Euler–Rayleigh sums for a finite-range well in three dimensions

(a) A particle in three dimensions has H = p² − λv, with ħ = 1, v = 1 + r for r < 1 and v = 0 beyond. Enclose the coupling λ₁ above which it has a negative level with angular momentum ℓ = 3. Also bound the next such coupling λ₂ with the same symmetry.
(b) As in (a), with v = 1 + r² in place of 1 + r.

Bounds are rounded outwards (lower ones down, upper ones up). Gaps and percentages come from the rounded numbers as printed.

(a) Writing ψ = r³Yf(r), with Y a spherical harmonic, makes f a radial function in 9 dimensions, with ∇²f = f″ + 8f′/r and weight r⁸. At zero energy f ∝ 1/r⁷ outside, so f′(1) = −7f(1). The regular solution of −∇²f = λvf is Σ(−λ)ᵏfₖ, with f₀ = 1, and each rⁿ in vfₖ puts rⁿ⁺²/((n + 2)(n + 9)) into fₖ₊₁. With cₖ = fₖ(1) + fₖ′(1)/7, Σ(−λ)ᵏcₖ is entire of order ½ and equals Π(1 − λ/λⱼ). Newton's identities give sₖ = Σλⱼ⁻ᵏ, and sₖ^(−1/k) < λ₁ < sₖ₋₁/sₖ.

Order 1:
  f₁ = r²/18 + r³/30
  c₁ = 1/14 + 1/21 = 5/42
  s₁ = c₁ = 5/42
so λ₁ ≥ 8.4.

Order 2:
  f₂ = r⁴/792 + r⁵/675 + r⁶/2340
  c₂ = 1/504 + 4/1575 + 1/1260 = 67/12600
  s₂ = c₁s₁ − 2c₂ = 25/1764 − 67/6300 = 13/3675
so λ₁ ≥ 16.8 and λ₁ ≤ 33.7.

Order 3:
  f₃ = r⁶/61776 + 163r⁷/5821200 + 67r⁸/4212000 + r⁹/336960
  c₃ = 1/33264 + 163/2910600 + 67/1965600 + 1/147420 = 11527/90810720
  s₃ = c₁s₂ − c₂s₁ + 3c₃ = 13/30870 − 67/105840 + 11527/30270240 = 11929/70630560
so λ₁ ≥ 18.09 and λ₁ ≤ 20.95.

So 18.09 ≤ λ₁ ≤ 20.95, a gap of 16% of λ₁ itself. Numerically (uncertified) λ₁ ≈ 18.443. On the same scale the lower bounds 8.40, 16.80 and 18.09 miss it by 54%, 8.9% and 1.9%, and the upper bounds 33.70 and 20.95 by 83% and 14%.

Removing the first term from s₂, which works best, gives λ₂ ≥ (13/3675 − 1/20.95²)^(−1/2) ≥ 28.1, against about 50.1 (uncertified).

(b) Order 1:
  f₁ = r²/18 + r⁴/44
  c₁ = 1/14 + 1/28 = 3/28
  s₁ = c₁ = 3/28
so λ₁ ≥ 9.3.

Order 2:
  f₂ = r⁴/792 + 31r⁶/30888 + r⁸/5280
  c₂ = 1/504 + 31/16632 + 1/2464 = 283/66528
  s₂ = c₁s₁ − 2c₂ = 9/784 − 283/33264 = 173/58212
so λ₁ ≥ 18.3 and λ₁ ≤ 36.1.

Order 3:
  f₃ = r⁶/61776 + 7r⁸/370656 + 67r¹⁰/9547200 + r¹²/1203840
  c₃ = 1/33264 + 5/123552 + 67/3931200 + 1/443520 = 7769/86486400
  s₃ = c₁s₂ − c₂s₁ + 3c₃ = 173/543312 − 283/620928 + 7769/28828800 = 5833/44144100
so λ₁ ≥ 19.63 and λ₁ ≤ 22.5.

So 19.63 ≤ λ₁ ≤ 22.50, a gap of 14% of λ₁ itself. Numerically (uncertified) λ₁ ≈ 19.967. On the same scale the lower bounds 9.30, 18.30 and 19.63 miss it by 53%, 8.3% and 1.7%, and the upper bounds 36.10 and 22.50 by 81% and 13%.

Removing the first term from s₂, which works best, gives λ₂ ≥ (173/58212 − 1/22.5²)^(−1/2) ≥ 31.6, against about 56.8 (uncertified).